⁹⁰Rh in the g9/2–d5/2 shell model with a surface delta force

⁹⁰Rh is modelled as five protons and five neutrons outside an inert ⁸⁰Zr core, in the finite basis of the orbits 0g9/2 and 1d5/2 at ε = 0 and 3 MeV. They interact only through the surface delta force −4πA δ(Ω₁₂), with all radial integrals set to 1 and A = 0.2 MeV. Bound the ground-state energy E, the lowest of 1,102,660 levels.

Bounds are rounded outwards (lower ones down, upper ones up). Gaps come from the printed numbers, and each set of other percentages is rounded to sum to 100%, counting any unlisted rest.

Diagonal elements of the interaction V, in MeV:
g9/2–g9/2, J = 0…9: −1.00, −0.52, −0.24, −0.22, −0.13, −0.18, −0.07, −0.20, −0.04, −0.36
g9/2–d5/2, J = 2…7: −0.38, −0.33, −0.04, −0.35, −0.01, −0.63 (T = 0) and −0.57, 0, −0.21, 0, −0.10, 0 (T = 1)
d5/2–d5/2, J = 0…5: −0.60, −0.33, −0.14, −0.18, −0.06, −0.29
Between J = 0 pairs in g9/2, d5/2, V ≈ [−1.00, −0.77; −0.77, −0.60].

Average over all determinants of protons (g9/2)⁵, neutrons (g9/2)⁵. Pair counts times means of the unrounded V, isospin 0 then 1, are 13.75·(−0.273) + 31.25·(−0.111) for g9/2–g9/2. With Σε = 0, this centroid gives E ≤ −7.22.

H is the sum over 45 pairs of V + (ε₁ + ε₂)/9, whose lowest eigenvalues, with their (J, T), are at least −1.408 (0, 1), −0.700 (2, 1), −0.679 (1, 0) and −0.604 (7, 0). So E ≥ 45·(−1.408) ≥ −63.36. By Yang's bound one pair state holds at most 10·24/(2·32) = 15/4 pairs, so filling the multiplets gives E ≥ (45/4)·(−1.408) + (135/4)·(−0.700) ≥ −39.47.

Minimizing ⟨H⟩ over two-body density matrices that obey necessary conditions gives a lower bound. Coupled to good angular momentum, the matrix has 44 entries. D, Q and G require ⟨O†O⟩ ≥ 0 for O = aa, a†a† and a†a, and T1 and T2 require ⟨O†O + OO†⟩ ≥ 0 for a†a†a† and a†a†a, in blocks labelled by the rank and isospin of O. Where a row's optimum clearly violates a block not yet imposed, one is named.
conditions | blocks, largest size | E ≥ | gap | violated eigenvalue | time
D | 16, 3 | −63.33 | 1279% | G(1, 0): −3.1 | 20 ms
DQ | 32, 3 | −63.33 | 1279% | G(1, 0): −3.1 | 50 ms
DG | 36, 4 | −14.73 | 85% | T2(5/2, 1/2): −0.13 | 60 ms
DQG | 52, 4 | −14.73 | 85% | T2(5/2, 1/2): −0.13 | 80 ms
+T1 | 76, 16 | −14.71 | 84% | T2(7/2, 1/2): −0.12 | 0.2 s
+T2 | 103, 50 | −12.79 | 37% | – | 1 s
From above, Hartree–Fock (0.3 s) gives −9.84 and diagonalization (1,102,660 states, 160 s) gives −11.29. So −12.79 ≤ E ≤ −11.29 MeV, with the lower bound from the +T2 row, whose own certificate isn't printed. Gaps to that upper bound are shares of 4.07 MeV, the trial state's gain below the centroid.

In the trial state, the DQG certificate's squares make up its gap of 3.44 MeV (G 83%, D 17%). Of its 20 G blocks, these matter most. Listed, from unrounded values, are the lowest eigenvalue at the DQ optimum, the MeV lost if the block is dropped, its squares' value in the trial state, and the main transitions in its leading square.
block | eigenvalue | loss | value | transitions
(0, 1) | 0.72 | 2.4 | 0.38 | 60% g9/2→g9/2, 40% d5/2→d5/2
(3, 0) | −3.13 | 1.2 | 0.12 | 63% d5/2→g9/2, 20% g9/2→g9/2, 14% d5/2→d5/2
(1, 0) | −3.13 | 1.1 | 0.01 | 66% g9/2→g9/2, 34% d5/2→d5/2
(5, 0) | −3.13 | 0.78 | 0.23 | 49% d5/2→g9/2, 27% g9/2→g9/2, 13% d5/2→d5/2
(7, 0) | −3.13 | 0.40 | 0.17 | 59% d5/2→g9/2, 30% g9/2→g9/2, 11% g9/2→d5/2
(2, 1) | −0.52 | 0.26 | 0.39 | 77% d5/2→g9/2, 12% d5/2→d5/2, 10% g9/2→g9/2
(2, 0) | −2.11 | 0.23 | 0.35 | 75% d5/2→g9/2, 10% g9/2→d5/2, 8% g9/2→g9/2
(1, 1) | −0.78 | 0.19 | 0.28 | 52% d5/2→d5/2, 48% g9/2→g9/2

The orbits' occupations (uncertified), and the number of pairs in the fullest J = 0 isotriplet, with I the total spin:
optimum | g9/2 | d5/2 | pairs | ⟨I²⟩
DQ | 7.84 | 2.16 | 45.00 | −1703.0
DQG | 8.71 | 1.29 | 3.96 | 0.0
+T1 | 8.68 | 1.32 | 3.95 | 0.0
+T2 | 9.39 | 0.61 | 2.90 | 5.1
Hartree–Fock | 9.50 | 0.50 | 1.07 | 63.3
diagonalization | 9.62 | 0.38 | 3.24 | 0.0

With ⟨H⟩ ≤ −11.29 added, the last rung proves that the lowest state has, on average, 8.08 to 9.99 nucleons in g9/2 and 0.01 to 1.92 in d5/2.